Moment hierarchy for the spin-1/2 Heisenberg model on a modulated diamond lattice, J = (0.6, 1, 0.3)

Spins 1/2 sit on an infinite diamond lattice with a periodic pattern of couplings. Its 3D cell has six sites (A1, A2, B, C1, C2, D), and B(0,−1,0) is B shifted by (0,−1,0) cells. Each cell's twelve bonds form three symmetry classes:
class 1, J₁ = 0.6: A1–B, A1–B(0,−1,0), A2–B, A2–B(−1,0,0) (making sheets)
class 2, J₂ = 1: A1–C1, A1–C1(1,0,0), A2–C2, A2–C2(0,1,0) (making chains)
class 3, J₃ = 0.3: C1–D, C1–D(0,1,0), C2–D(0,0,−1), C2–D(−1,0,−1) (making sheets)
H = Σ J Sᵢ·Sⱼ counts each bond once, with ħ = 1. Bound the ground-state energy per site, e.

Bounds and proved ranges are rounded outwards (lower ends down, upper ends up), and a tiny safety margin can shift even round values. Gaps and percentages come from the printed numbers.

Let c₁, c₂, c₃ be the means of ⟨S·S⟩ over each class. Then e = 0.4 c₁ + (2/3)c₂ + 0.2 c₃. Squares give a first bound. Their four-spin terms cancel by S×S = iS, and an unbonded pair is given its extreme S·S.
Let S be A1's spin, and L₁ the sum over B, B(0,−1,0) and L₂ the sum over C1, C1(1,0,0). For U = −2.8 S − 0.4 L₁ − 0.5 L₂ + iS×(0.9 L₁ + L₂) and V = 1.4 + S·(0.9 L₁ + L₂),
  0 ≤ U†·U + V² = 7.84 + 8.27 S·L₁ + 9.2 S·L₂ + 0.7675 L₁² + 1.75 L₁·L₂ + L₂².
On average S·L₁ = 2c₁, S·L₂ = 2c₂, L₁² ≤ 2, L₁·L₂ ≤ 1 and L₂² ≤ 2, so 16.54 c₁ + 18.4 c₂ ≥ −13.125.
Let S be C1's spin, and L₂ the sum over A1, A1(−1,0,0) and L₃ the sum over D, D(0,1,0). For U = −2.8 S − 0.5 L₂ − 0.4 L₃ + iS×(L₂ + 0.9 L₃) and V = 1.4 + S·(L₂ + 0.9 L₃),
  0 ≤ U†·U + V² = 7.84 + 9.2 S·L₂ + 8.27 S·L₃ + L₂² + 1.75 L₂·L₃ + 0.7675 L₃².
On average S·L₂ = 2c₂, S·L₃ = 2c₃, L₂² ≤ 2, L₂·L₃ ≤ 1 and L₃² ≤ 2, so 18.4 c₂ + 16.54 c₃ ≥ −13.125.
Multiplying by 0.02418 and 0.01205 and adding gives e ≥ −0.47552 + R, with the remainder R = 0.00007 c₁ + 0.00004 c₂ + 0.0007 c₃ (rounded away from zero). Since c₁ ≥ −3/4, c₂ ≥ −3/4 and c₃ ≥ −3/4, R ≥ −0.00061. So e ≥ −0.4762.

Any state bounds e from above. These repeat a unit along the given cell vectors, perhaps with commuting or disjoint gates on top, so that interval arithmetic can evaluate them on the infinite lattice.
optimized unit | repeated by | e ≤
six unentangled spins | (1,0,0) (0,1,0) (0,0,1) | −0.3166
six spins with 12 commuting gates exp(−iθSᶻSᶻ), one a bond, in local axes | (1,0,0) (0,1,0) (0,0,1) | −0.4163
one 16-site and one 8-site cluster | (2,−1,0) (1,0,1) (0,2,0) | −0.3946
one 16-site and one 8-site cluster joined by five 4-site gates | (2,0,0) (1,0,1) (0,2,0) | −0.4180

The matrix ⟨P†Q⟩ over any list of operators is positive semidefinite in every state. A ground state averaged over symmetries keeps its energy, so entries can be equated under translations and 8 point operations, and many vanish or coincide by spin symmetries and time reversal. Optimizing over the remaining entries, or moments, is a semidefinite program, whose dual certificate is verified in interval arithmetic. Lists are centred on A1, B, C1 and D, with 1 included, and reach is the sum of an operator's sites' distances from the centre, in bonds. For example, with A1, B, C1 as sites 0 to 2, the matrix's real part, summed over components, includes
P \ Q | S₀ | S₁ | S₂ | iS₀×S₁ | iS₀×S₂
S₀ | 3/4 | c₁ | c₂ | −c₁ | −c₂
S₁ | c₁ | 3/4 | ⟨S₁·S₂⟩ | c₁ | 0
S₂ | c₂ | ⟨S₁·S₂⟩ | 3/4 | 0 | c₂
iS₀×S₁ | −c₁ | c₁ | 0 | 3/8 − (1/2)c₁ | (1/2)⟨S₁·S₂⟩
iS₀×S₂ | −c₂ | 0 | c₂ | (1/2)⟨S₁·S₂⟩ | 3/8 − (1/2)c₂

rung | operators added (how many at each centre) | moments | e ≥ | relative gap to −0.4180 | uncertified c₁, c₂, c₃ | seconds
1 | Sᵢ to reach 1 (5+5+5+5) | 13 | −0.9501 | 127% | −0.750, −0.750, −0.750 | <0.1
2 | Sᵢ to reach 3 (41+41+41+41) | 133 | −0.9501 | 127% | −0.750, −0.750, −0.750 | <0.1
3 | Sᵢ·Sⱼ on bonds to reach 3 (16+16+16+16) | 196 | −0.6337 | 52% | −0.492, −0.508, −0.492 | <0.1
4 | Sᵢ×Sⱼ on bonds to reach 3 (16+16+16+16) | 322 | −0.4598 | 10% | −0.315, −0.411, −0.300 | 0.1
5 | rank-2 SᵢSⱼ on bonds to reach 3 (16+16+16+16) | 322 | −0.4598 | 10% | −0.315, −0.411, −0.300 | 0.1
6 | products of spins two steps apart to reach 2 (54+54+54+54) | 738 | −0.4492 | 7.5% | −0.309, −0.398, −0.300 | 0.4
7 | three-spin products to reach 3 (72+72+72+72) | 1252 | −0.4461 | 6.7% | −0.311, −0.392, −0.303 | 2
8 | Sᵢ to reach 4 (83+83+83+83); Sᵢ·Sⱼ on bonds to reach 7 (112+112+112+112); Sᵢ×Sⱼ on bonds to reach 5 (52+52+52+52); rank-2 SᵢSⱼ on bonds to reach 5 (52+52+52+52) | 4382 | −0.4431 | 6.0% | −0.307, −0.392, −0.296 | 41
Rank 2 is the symmetric traceless part of the tensor product, and pairs two steps apart get all three products. Three-spin products live on connected triples, as Sᵢ(Sⱼ·Sₖ) and Sᵢ·(Sⱼ×Sₖ). The levels of a two-arm star require 2c₂ ≥ −1, but rungs 1, 2 and 3 have −1.500, −1.500 and −1.016. Rung 4 has −0.822.

Starting from rung 7's −0.4461, each group of operators is either dropped or extended by one shell, and the extensions' gains were used to choose rung 8:
operators | e ≥ if dropped | next reach (how many) | moments | e ≥ if extended
Sᵢ | −0.4509 | 4 (83+83+83+83) | 2278 | −0.4448
Sᵢ·Sⱼ on bonds | −0.4461 | 5 (52+52+52+52) | 1698 | −0.4461
Sᵢ×Sⱼ on bonds | −0.4507 | 5 (52+52+52+52) | 2126 | −0.4439
rank-2 SᵢSⱼ on bonds | −0.4461 | 5 (52+52+52+52) | 2572 | −0.4461
products of spins two steps apart | −0.4480 | not run | – | –
three-spin products | −0.4492 | not run | – | –
Dropping Sᵢ costs most, 0.0048 or 17% of that rung's gap. Of the extensions that were run, that of Sᵢ×Sⱼ on bonds gains most, 0.0022 or 7.8% of that rung's gap. Adding Sᵢ·Sⱼ on bonds gained 0.3164 at first, but none of that is lost by dropping them now.

Rung 8 raises the −0.4762 worked out above to −0.4431, with a separate certificate that isn't printed. So −0.4431 ≤ e ≤ −0.4180, which is 0.1014 to 0.1265 below the unentangled state's −0.3166. Quantum Monte Carlo on 1536 sites at temperature 1/40 gives an uncertified −0.4279 ± 0.0001, 61% of the way from the lower bound to the upper. Minimizing and maximizing a mean under rung 7 and e ≤ −0.4180 bounds it too.
symmetry-averaged mean | rung 8, uncertified | best trial state | proved range
c₁ | −0.307 | −0.285 | −0.360 to −0.199
c₂ | −0.392 | −0.389 | −0.445 to −0.304
c₃ | −0.296 | −0.225 | −0.359 to −0.136
S·S on A1–A2 (2 steps) | 0.164 | not run | −0.064 to 0.240
S·S on A1–D (2 steps) | 0.202 | not run | 0.027 to 0.244
S·S on A1–C2 (3 steps) | −0.166 | not run | −0.321 to 0.127
S·S on A1–B(1,0,0) (3 steps) | −0.196 | not run | not run
S·S on A1–D(0,0,−1) (4 steps) | 0.195 | not run | not run

At other values of J₁, rung 7 and a state with commuting gates, its repeating unit and angles chosen afresh for each row, give these bounds, beside the rung's uncertified means:
J₁ | e ≥ | e ≤ | relative gap | c₁ | c₂ | c₃ | S·S on A1–A2
0 | −0.3384 | −0.3139 | 7.8% | −0.002 | −0.44 | −0.22 | −0.01
0.2 | −0.3688 | −0.3437 | 7.3% | −0.26 | −0.42 | −0.26 | 0.14
0.4 | −0.4058 | −0.3786 | 7.2% | −0.29 | −0.41 | −0.29 | 0.16
0.8 | −0.4884 | −0.4558 | 7.2% | −0.32 | −0.38 | −0.31 | 0.18
1 | −0.5320 | −0.4963 | 7.2% | −0.33 | −0.37 | −0.32 | 0.18
1.4 | −0.6216 | −0.5799 | 7.2% | −0.34 | −0.36 | −0.33 | 0.19